Ising model on the Shastry–Sutherland lattice, with J₁, J₂, J₃, J₄, J₅ and J₈

The infinite Shastry–Sutherland lattice has sites (1,−2), (−2,−1), (2,1), (−1,2), repeated with periods (6,0) and (0,6), with metric R² = x² + y². Each site has a spin σ = ±1, and H = Σ J σᵢσⱼ, counting each pair once, with couplings labelled by symmetry class.

class | R² | example | pairs per site
1 | 8 | (4,−1) to (2,1) | 1/2
2 | 10 | (2,1) to (−1,2) | 2
3 | 20 | (−2,−1) to (2,1) | 1
4 | 32 | (1,−2) to (5,2) | 1/2
5 | 34 | (1,−2) to (−4,1) | 2
8 | 68 | (4,−1) to (−4,1) | 1

Bound the ground-state energy per site, E₀, for (J₁, J₂, J₃, J₄, J₅, J₈) = (5, −2, 4, −5, 5, 5) and (4, 1, −1, 1, −1, 1).

With spatial averages C = ⟨σᵢσⱼ⟩, the energy per site is E = (1/2)J₁C₁ + 2J₂C₂ + J₃C₃ + (1/2)J₄C₄ + 2J₅C₅ + J₈C₈. An inequality that holds in every state of a small cluster can be averaged over all the cluster's symmetry images. That makes it a linear constraint on these moments in any configuration, periodic or not. Below, a, b, c, … are the values on a cluster's sites, in order, and brackets give the classes of their pairs. Each step adds a constraint that the last optimum violates, and minimizes E again. The steps were picked from a wider search, with the final certificate known.

For (5, −2, 4, −5, 5, 5), E = (5/2)C₁ − 4C₂ + 4C₃ − (5/2)C₄ + 10C₅ + 5C₈. Term by term, E ≥ −28 at the moments (C₁, C₂, C₃, C₄, C₅, C₈) = (−1, 1, −1, 1, −1, −1).
On the right triangle a (4,−1), b (−4,1), c (1,4) [ac, bc in class 5; ab in 8], ⟨(a+b+c)²⟩ = 3 + 4C₅ + 2C₈ ≥ 1, as the sum is odd, so L₁ = 1 + 2C₅ + C₈ ≥ 0. It was −2 at the last optimum; now linear programming gives E ≥ −18 at (−1, 1, −1, 1, −1, 1).
On the triangle a (2,1), b (−1,2), c (1,4) [bc in 1; ab, ac in 2], (b+c−a)² ≥ 1 gives L₂ = 1 + C₁ − 2C₂ ≥ 0. It was −2; now E ≥ −14 at (−1, 0, −1, 1, −1, 1).
On (4,−1), (−1,2), (1,4) [bc in 1; ab, ac in 5], (a+b+c)² ≥ 1 gives L₃ = 1 + C₁ + 2C₅ ≥ 0. It was −2, but (−1, 0, −1, 1, 0, −1) still reaches −14.
On a (2,1), b (−2,5), c (−4,1), d (4,−1) [da in 1; bc in 3; ab in 4; cd in 8], one of a = b, b ≠ c, c ≠ d, d ≠ a must fail. Their failure rates obey (1 − C₄)/2 + (1 + C₃)/2 + (1 + C₈)/2 + (1 + C₁)/2 ≥ 1, or L₄ = 2 + C₁ + C₃ − C₄ + C₈ ≥ 0. It was −2; now E ≥ −27/2 at (0, 1/2, −1, 1, −1/2, 0).
On (1,−2), (2,1), (−1,2) [ab, bc in 2; ac in 3], (a−b+c)² ≥ 1 gives L₅ = 1 − 2C₂ + C₃ ≥ 0. It was −1; now E ≥ −23/2 at (0, 0, −1, 1, −1/2, 0).
On a (1,−2), b (5,2), c (1,4), d (−4,1) [bc in 3; ab in 4; cd, da in 5], one of a = b, b ≠ c, c ≠ d, d ≠ a must fail. Their failure rates obey (1 − C₄)/2 + (1 + C₃)/2 + 2(1 + C₅)/2 ≥ 1, or L₆ = 2 + C₃ − C₄ + 2C₅ ≥ 0. It was −1; now E ≥ −11 at (−1/3, 1/3, −1/3, 1, −1/3, −1/3).
On (1,−2), (−1,2), (5,2) [ab in 3; ac in 4; bc in a further class 6, with R² = 36], (a+b−c)² ≥ 1 gives 1 + C₃ − C₄ − C₆ ≥ 0. On a (−1,−4), b (4,−1), c (−4,1), d (2,1), e (1,4) [bd in 1; de in 2; ab, ac, ad, be, ce in 5; cd in 6; ae, bc in 8], ⟨(a+b+c+d+e)²⟩ = 5 + 2C₁ + 2C₂ + 10C₅ + 4C₈ + 2C₆ ≥ 1, so 2 + C₁ + C₂ + 5C₅ + 2C₈ + C₆ ≥ 0. Adding these two cancels C₆ and leaves L₇ = 3 + C₁ + C₂ + C₃ − C₄ + 5C₅ + 2C₈ ≥ 0. It was −2/3; now E ≥ −71/7 at (−1/7, 3/7, −1/7, 1, −1/7, −5/7).
On a (−1,−4), b (1,−2), c (4,−1), d (−4,1), e (2,1), f (−1,2), g (1,4) [ab, ce, fg in 1; bc, be, df, ef, eg in 2; bf in 3; ac, ad, ae, bd, cf, cg, dg in 5; af, bg, de in 6; ag, cd in 8], ⟨(a−b+2c+2d+e−f+g)²⟩ = 13 − 10C₂ + 2C₃ + 10C₅ + 10C₈ ≥ 1, so L₈ = 6 − 5C₂ + C₃ + 5C₅ + 5C₈ ≥ 0. It was −4/7; now E ≥ −10 at (−1/5, 2/5, −1/5, 1, −4/25, −3/5).
On (1,−2), (−1,2), (5,2) [ab in 3; ac in 4; bc in 6], (a+b−c)² ≥ 1 gives 1 + C₃ − C₄ − C₆ ≥ 0. On a (1,−2), b (−2,−1), c (2,1), d (−1,2), e (1,4) [de in 1; ab, ac, bd, cd, ce in 2; ad, bc in 3; be in 5; ae in 6], ⟨(a−b−c+d+e)²⟩ = 5 + 2C₁ − 10C₂ + 4C₃ − 2C₅ + 2C₆ ≥ 1, so 2 + C₁ − 5C₂ + 2C₃ − C₅ + C₆ ≥ 0. Adding these two cancels C₆ and leaves L₉ = 3 + C₁ − 5C₂ + 3C₃ − C₄ − C₅ ≥ 0. It was −16/25; now E ≥ −48/5 at (−1/5, 2/5, 0, 1, −1/5, −3/5).
The certificate is E + 48/5 = (9/5)L₁ + (3/10)L₂ + (27/20)L₇ + (1/10)L₈ + (17/20)L₉ + (3/10)(1 − C₄), in which no term is negative. From above, a search of periodic cells suggests σ = −1 only at (7,−8), (−4,−5), (2,−5), (−1,−4), (−5,−2), (1,−2), (−8,−1), (−2,−1), (10,−1), (−4,1), (2,1), (−7,2), (−1,2), (5,2), (−5,4), (−2,5), (2,7), (−1,8), (1,10), (−2,11), with periods (18,−6), (6,18) (40-site cell). Per cell 12 of 20, 24 of 80, 20 of 40, 0 of 20, 48 of 80 and 32 of 40 pairs are antiparallel, which matches the optimum, so E₀ = −48/5.
Relative to the ordering energy (a uniformly random configuration’s energy minus this one’s), 48/5, the gap went 192%, 88%, 46%, 46%, 41%, 20%, 15%, 5.7%, 4.2%, 0, and dropping one constraint reopens it to 2.0% (L₁), 1.6% (L₂), 9.0% (L₇), 0.26% (L₈) or 4.2% (L₉). For general couplings the multipliers are (42J₅ − 12J₁ − 24J₂ − 5J₃ − 32J₈)/10 on L₁, (3J₁ − 4J₂ − 5J₃ + 2J₅ − 2J₈)/10 on L₂, (7J₁ + 14J₂ + 5J₃ − 12J₅ + 12J₈)/20 on L₇, (J₁ + 2J₂ − 6J₅ + 6J₈)/10 on L₈, (5J₃ + 8J₅ − 3J₁ − 6J₂ − 8J₈)/20 on L₉ and (2J₅ − 2J₁ − 4J₂ − 5J₃ − 5J₄ − 2J₈)/10 on (1 − C₄). Varying J₅ alone, the proof holds for 32/7 ≤ J₅ ≤ 31/6. Above 31/6 the structure is beaten by σ = −1 only where 3x + y ≡ 1, 3 mod 8 (16-site cell), with moments (0, 1/2, 0, 1, −1/2, 0).

For (4, 1, −1, 1, −1, 1), E = 2C₁ + 2C₂ − C₃ + (1/2)C₄ − 2C₅ + C₈. With L₁ to L₉, E ≥ −17/2 at (−1, −1, 1, −1, 1, −1).
On (−2,−1), (2,1), (1,4) [bc in 2; ab in 3; ac in 5], (b+c−a)² ≥ 1 gives L₁₀ = 1 + C₂ − C₃ − C₅ ≥ 0. It was −2; now E ≥ −13/2 at (−1, −1, −1, −1, 1, −1).
On the sites of L₃, (b+c−a)² ≥ 1 gives L₁₁ = 1 + C₁ − 2C₅ ≥ 0. It was −2; now E ≥ −11/2 at (−1, −1, 0, −1, 0, −1).
On the sites of L₂, (a+b+c)² ≥ 1 gives L₁₂ = 1 + C₁ + 2C₂ ≥ 0. It was −2; now E ≥ −9/2 at (−1, 0, 1, −1, 0, −1).
On the parallelogram a (2,1), b (−2,−1), c (−4,1), d (4,−1) [bc, da in 1; ab in 3; cd in 8], one of a = b, b ≠ c, c ≠ d, d ≠ a must fail. Their failure rates obey (1 − C₃)/2 + 2(1 + C₁)/2 + (1 + C₈)/2 ≥ 1, or L₁₃ = 2 + 2C₁ − C₃ + C₈ ≥ 0. It was −2; now E ≥ −23/6 at (−1/3, −1/3, 1/3, −1, 1/3, −1).
On the sites of L₁, (a+b−c)² ≥ 1 gives L₁₄ = 1 − 2C₅ + C₈ ≥ 0. It was −2/3; now E ≥ −7/2 at (−1/2, −1/4, 1/2, −1, 1/4, −1/2).
On (1,−2), (2,1), (5,2) [ab, bc in 2; ac in 4], (a+b+c)² ≥ 1 gives L₁₅ = 1 + 2C₂ + C₄ ≥ 0. It was −1/2; now E ≥ −13/4 at (−1/2, −1/4, 1/2, −1/2, 1/4, −1/2).
On the sites of L₈, ⟨(b+2c+d+e−a−f−2g)²⟩ = 13 + 6C₁ − 2C₂ − 2C₃ − 22C₅ + 8C₈ ≥ 1, so L₁₆ = 6 + 3C₁ − C₂ − C₃ − 11C₅ + 4C₈ ≥ 0. It was −1/2; now E ≥ −83/26 at (−7/13, −3/13, 7/13, −7/13, 3/13, −5/13).
On (4,−1), (−4,1), (2,1) [ac in 1; bc in 6; ab in 8], (a+b+c)² ≥ 1 gives 1 + C₁ + C₈ + C₆ ≥ 0. On a (1,−2), b (4,−1), c (−1,2), d (5,2), e (1,4) [ce in 1; ab, bd in 2; ac, de in 3; ad in 4; bc, be in 5; ae, cd in 6], ⟨(a+b−c+d−e)²⟩ = 5 + 2C₁ + 4C₂ − 4C₃ + 2C₄ − 4C₅ − 4C₆ ≥ 1, so 2 + C₁ + 2C₂ − 2C₃ + C₄ − 2C₅ − 2C₆ ≥ 0. Adding these two with weights 2 and 1 cancels C₆ and leaves L₁₇ = 4 + 3C₁ + 2C₂ − 2C₃ + C₄ − 2C₅ + 2C₈ ≥ 0. It was −12/13; now E ≥ −17/6 at (−1/3, −1/3, 1/3, −1/3, 1/3, −1/3).
On a (−1,−4), b (1,−2), c (4,−1), d (−4,1), e (2,1), f (5,2), g (1,4), add these lines, whose means follow the arrows:
  ab + ce → 2C₁
  be + cf + ef − eg → 2C₂
  −fg → −C₃
  bf → C₄
  −(ac + ad + bd + dg) − 2cg → −6C₅
  ag + cd → 2C₈
Over 2⁷ states the least sum is −4, so L₁₈ = 4 + 2C₁ + 2C₂ − C₃ + C₄ − 6C₅ + 2C₈ ≥ 0. It was −2/3; now E ≥ −11/4 at (−1/2, −1/4, 1/2, −1/2, 1/4, 0).
The certificate is E + 11/4 = (1/8)L₁₀ + (3/16)L₁₁ + (7/16)L₁₂ + (3/8)L₁₇ + (1/8)L₁₈. Take σ = −1 only where 2x + y ≡ 0, 1, 7, 11, 17, 18 mod 24 (16-site cell). Per cell 6 of 8, 20 of 32, 4 of 16, 6 of 8, 12 of 32 and 8 of 16 pairs are antiparallel, which matches the optimum, so E₀ = −11/4.
Relative to the ordering energy, 11/4, the gap went 209%, 136%, 100%, 64%, 39%, 27%, 18%, 16%, 3.0%, 0, and dropping one constraint reopens it to 3.0% (L₁₀), 5.5% (L₁₁), 27% (L₁₂), 9.1% (L₁₇) or 3.0% (L₁₈). The simpler choice of σ = −1 only where y ≡ 2 mod 3 (4-site cell) has moments (−1, 0, −1, −1, 0, −1), so the certificate's nonzero term is L₁₀ = 2, and it lies (1/8)·2 = 1/4 above the lower bound.

The searches whose results were kept took 0.8 s.